Exactly solvable pieces for the spin-5/2 Heisenberg model on a 2/7-depleted body-centred cubic lattice, J = (3/4, 1/4, 1/3, 1)

Spins 5/2 sit on an infinite body-centred cubic lattice with 2/7 of its sites removed. Its 3D cell has five sites (A, B1, B2, C1, C2), and C1(−1,0,0) is C1 shifted by (−1,0,0) cells. Each cell's 13 bonds form four symmetry classes:
class 1, J₁ = 3/4: A–C1, A–C1(−1,0,0), A–C1(0,1,0), A–C2, A–C2(1,0,0), A–C2(0,−1,0) (making sheets)
class 2, J₂ = 1/4: B1–B2, B1–B2(1,0,0), B1–B2(0,−1,0) (making sheets)
class 3, J₃ = 1/3: A–B1, A–B2(1,0,1) (making three-site paths)
class 4, J₄ = 1: B1–C1(−1,0,−1), B2–C2 (making dimers)
H = Σ J Sᵢ·Sⱼ counts each bond once, with ħ = 1. Bound the ground-state energy per site, e.

Decimal bounds are rounded outwards (lower ones down, upper ones up). Gaps and percentages come from the printed numbers.

Let cₖ be the mean of ⟨S·S⟩ over class k. The classes have 6/5, 3/5, 2/5 and 2/5 bonds per site, so e = (9/10)c₁ + (3/20)c₂ + (2/15)c₃ + (2/5)c₄. An operator inequality on a small piece, averaged over its symmetry copies, constrains c₁, c₂, c₃ and c₄ in any state. Minimizing e under such constraints gives a lower bound. A piece's sites are numbered as listed, and a sum of spins shares its letter with its quantum number.

Single bonds allow −35/4 ≤ c₁, c₂, c₃, c₄ ≤ 25/4, so e ≥ −665/48, with the optimum c = (−35/4, −35/4, −35/4, −35/4).

Stars.
(a) On the three-arm star {B1, A, B2, C1(−1,0,−1)}, K = S₂+S₃+S₄ and T = S₁+K give S₁·K = (1/2)T(T+1) − (1/2)K(K+1) − 35/8, with minimum −85/4 at (K, T) = (15/2, 5) (next −75/4 at (13/2, 4), then −65/4 at (11/2, 3)). Its bonds 1–3 (class 2), 1–2 (class 3) and 1–4 (class 4) give c₂ + c₃ + c₄ ≥ −85/4, which the last optimum's −105/4 violates.
(b) On the four-arm star {B1, A, B2, B2(1,0,0), C1(−1,0,−1)}, K = S₂+S₃+S₄+S₅ and T = S₁+K give S₁·K = (1/2)T(T+1) − (1/2)K(K+1) − 35/8, with minimum −55/2 at (K, T) = (10, 15/2) (next −25 at (9, 13/2), then −45/2 at (8, 11/2)). Its bonds 1–3, 1–4 (class 2), 1–2 (class 3) and 1–5 (class 4) give 2c₂ + c₃ + c₄ ≥ −55/2, which the last optimum's −35 violates.
(c) The four-arm star {C1, A, A(1,0,0), A(0,−1,0), B1(1,0,1)} has the levels of (b). Its bonds 1–2, 1–3, 1–4 (class 1) and 1–5 (class 4) give 3c₁ + c₄ ≥ −55/2, which the last optimum's −35 violates.
(d) On the eight-arm star {A, B1, C1, C2, C1(−1,0,0), C1(0,1,0), C2(1,0,0), C2(0,−1,0), B2(1,0,1)}, K = S₂+…+S₉ and T = S₁+K give S₁·K = (1/2)T(T+1) − (1/2)K(K+1) − 35/8, with minimum −105/2 at (K, T) = (20, 35/2) (next −50 at (19, 33/2), then −95/2 at (18, 31/2)). Its bonds 1–3, 1–4, 1–5, 1–6, 1–7, 1–8 (class 1) and 1–2, 1–9 (class 3) give 6c₁ + 2c₃ ≥ −105/2, which the last optimum's −70 violates.
By (a), (b), (c) and (d), e = (1/12)(c₂ + c₃ + c₄) + (1/30)(2c₂ + c₃ + c₄) + (17/60)(3c₁ + c₄) + (1/120)(6c₁ + 2c₃) ≥ −85/48 − 11/12 − 187/24 − 7/16 = −131/12, now at c = (−155/24, −25/4, −55/8, −65/8).

Complete multipartite pieces.
(e) On the square {A, B2, B1, C2} (opposite corners first), K = S₁+S₂, L = S₃+S₄ and T = K+L give K·L = (1/2)T(T+1) − (1/2)L(L+1) − (1/2)K(K+1), with minimum −30 at (K, L, T) = (5, 5, 0) (next −29 at (5, 5, 1)). Its bonds 1–4 (class 1), 2–3 (class 2), 1–3 (class 3) and 2–4 (class 4) give c₁ + c₂ + c₃ + c₄ ≥ −30, which the last optimum's −665/24 satisfies.
They gain nothing, as c = (−155/24, −25/4, −55/8, −65/8) still satisfies both inequalities kept for these pieces. The other is 4c₁ ≥ −30, from equal weights on the square {A, A(1,0,0), C1, C2(1,0,0)} (opposite corners first).

Trial states give upper bounds.
Put B1, C1 and C2 down and A and B2 up, reversing with each step along the third axis. Then 6 of 6, 3 of 3, 2 of 2 and 2 of 2 bonds are antiparallel, so c = (−25/4, −25/4, −25/4, −25/4) and e ≤ −475/48 < −9.8958.
On each antiparallel bond of class 1, 2 or 4, with i up and j down, now apply exp(−2iθ SˣᵢSʸⱼ), and write s = sin θ, u = cos θ. These gates commute, and a partner of spin S shortens a site's mean spin by u^(2S). Summing 2S over a site's partners gives m = 30 (A) and 20 (B1, B2, C1, C2). With g = uᵐ⁻¹, a gated bond's ⟨S·S⟩ is multiplied by gᵢgⱼ + s(gᵢ + gⱼ), and any other's by u^(2S) for each partner that its ends don't share:
  c₁ = −(25/4)u⁴⁸ − (25/4)su¹⁹ − (25/4)su²⁹
  c₂ = −(25/4)u³⁸ − (25/2)su¹⁹
  c₃ = −(25/4)u⁵⁰
  c₄ = −(25/4)u³⁸ − (25/2)su¹⁹
At s = 0.04, c ≈ (−6.5049, −6.5552, −6.0047, −6.5552) and e ≤ −10.2603.

Each row keeps the pieces above it, except in the last column. Gaps run from the exact fractions above to the −10.2603 of the gated state, relative to its magnitude.
pieces added | inequalities kept for these pieces (the strongest for each left side) | e ≥ | gap | e ≥ from these and single bonds
single bonds | 8 | −13.8542 | 35% | −13.8542
stars | 20 | −10.9167 | 6.4% | −10.9167
complete multipartite pieces | 2 | −10.9167 | 6.4% | −12.2292
The last column also rests on:
  for complete multipartite pieces, e = (1/60)c₂ + (4/15)c₄ + (2/15)(c₁ + c₂ + c₃ + c₄) + (23/120)(4c₁) ≥ −7/48 − 7/3 − 4 − 23/4 = −587/48
Of the inequalities kept in all rows together, 16 aren't printed above, as no bound in the table needs them.

So −10.9167 ≤ e ≤ −10.2603. The gated state leaves slack 2.1349 in (a), 1.8297 in (b), 1.4301 in (c) and 1.4612 in (d). Multiplied by 1/12, 1/30, 17/60 and 1/120, that is 27%, 9%, 62% and 2% of the gap of 0.6564. With e ≤ −10.2603, single bonds and the lettered inequalities force −7.932 ≤ c₁ ≤ −5.543; c₂ ≤ −0.902; c₃ ≤ 1.329; c₄ ≤ −3.704.

Varying J₃ alone also uses:
  c₃ + c₄ ≥ −15, from equal weights on the two-arm star {B1, A, C1(−1,0,−1)}
  2c₂ + c₄ ≥ −85/4, from equal weights on the three-arm star {B1, B2, B2(1,0,0), C1(−1,0,−1)}
  2c₁ + 2c₃ ≥ −55/2, from equal weights on the four-arm star {A, B1, C1, C2, B2(1,0,1)}
The bound is then a broken line:
J₃ | optimal c | e ≥
0 to 1/4 | (−25/4, −25/4, −25/4, −35/4) | −161/16 − (5/2)J₃
1/4 to 7/4 | (−155/24, −25/4, −55/8, −65/8) | −10 − (11/4)J₃
7/4 to 2 | (−25/4, −25/4, −15/2, −15/2) | −153/16 − 3J₃